A particle in a convex quadrilateral

The vertices are A(0, 0), B(2, 1), C(3, 2) and D(0, 3). Bound the lowest eigenvalue λ of the continuum −∇² with hard walls.

Bounds are rounded outwards (lower ones down, upper ones up), and mean energies are rounded up. Gaps and errors come from the printed bounds.

Each side has a linear function d that vanishes on it, and a point's distance from it is d/|∇d|.

side | function | length | value at (1, 3/2) | length/distance
AB | d₁ = 2y − x | √5 | 2 | 5/2
BC | d₂ = y + 1 − x | √2 | 3/2 | 4/3
CD | d₃ = 9 − x − 3y | √10 | 7/2 | 20/7
DA | d₄ = x | 3 | 1 | 3

The area is S = 5, the perimeter P = 9.8126, and the last column adds up to Q = 9.6905. As 3d₁ + 2d₃ + 5d₄ = 18, the inradius is R ≤ 18/(3√5 + 2√10 + 5) ≤ 0.9982. With j = 2.4048255… the first zero of J₀, the classical inequalities for convex regions give:

name | inequality | bound
Hersch | λ ≥ (π/2R)² | 2.476
Makai | λ ≥ (πP/4S)² | 2.375
Faber–Krahn | λ ≥ πj²/S | 3.633
Pólya–Szegő | λ ≤ j²Q/2S | 5.605
Pólya | λ ≤ (πP/2S)² | 9.504

Next, |∇ψ|² = (1/8)(∂xψ − 2∂yψ)² + (3/4)(∂xψ)² + (1/8)(∂xψ + 2∂yψ)². The longest chords in these directions are (6/5)×(1, −2) (between D and (6/5, 3/5)), 3×(1, 0) (between C and (0, 2)) and (9/7)×(1, 2) (between A and (9/7, 18/7)). On a chord t×v, the squared derivative along v costs at least π²/t², so λ ≥ π²(25/288 + 1/12 + 49/648) ≥ 2.425.

Barta's bound is the infimum of −∇²φ/φ for a positive φ. With φ = d₁ d₃ d₄ that ratio is

10/(d₁d₃) + 2/(d₁d₄) + 2/(d₃d₄).

Exact Bernstein coefficients on 19 triangles show it to be at least 2.94. At (1, 1.6), where d = (2.2, 1.6, 3.2, 1), it is 2.955. This bound is below Faber–Krahn's.

Crouzeix–Raviart elements prove λ₂ ≥ 9.68, so Temple's bound is mean − variance/(9.68 − mean). The trial states are d₁d₂d₃d₄ times a polynomial. The mean energy and variance below belong to the polynomial that is best for Temple, and Rayleigh's upper bound has its own.

degree | terms | mean | variance | Temple | Rayleigh | gap/Rayleigh | time
0 | 1 | 5.259 | 18.36 | 1.106 | 5.259 | 79% | 5 ms
1 | 3 | 4.696 | 9.794 | 2.730 | 4.685 | 42% | 7 ms
2 | 6 | 4.942 | 5.197 | 3.845 | 4.509 | 15% | 9 ms
4 | 15 | 5.224 | 4.93 | 4.117 | 4.440 | 7.3% | 10 ms
6 | 28 | 5.3485 | 4.772 | 4.246 | 4.421 | 4.0% | 20 ms
8 | 45 | 5.4305 | 4.7531 | 4.311 | 4.4144 | 2.3% | 30 ms

Lehmann–Goerisch with 496 quintic finite-element functions gives 4.408337 ≤ λ ≤ 4.408338. Measured from the latter, Temple's error at degree 8 is about 16 times Rayleigh's. At B, with 161.6°, ψ grows as r^1.11, but these polynomials as r².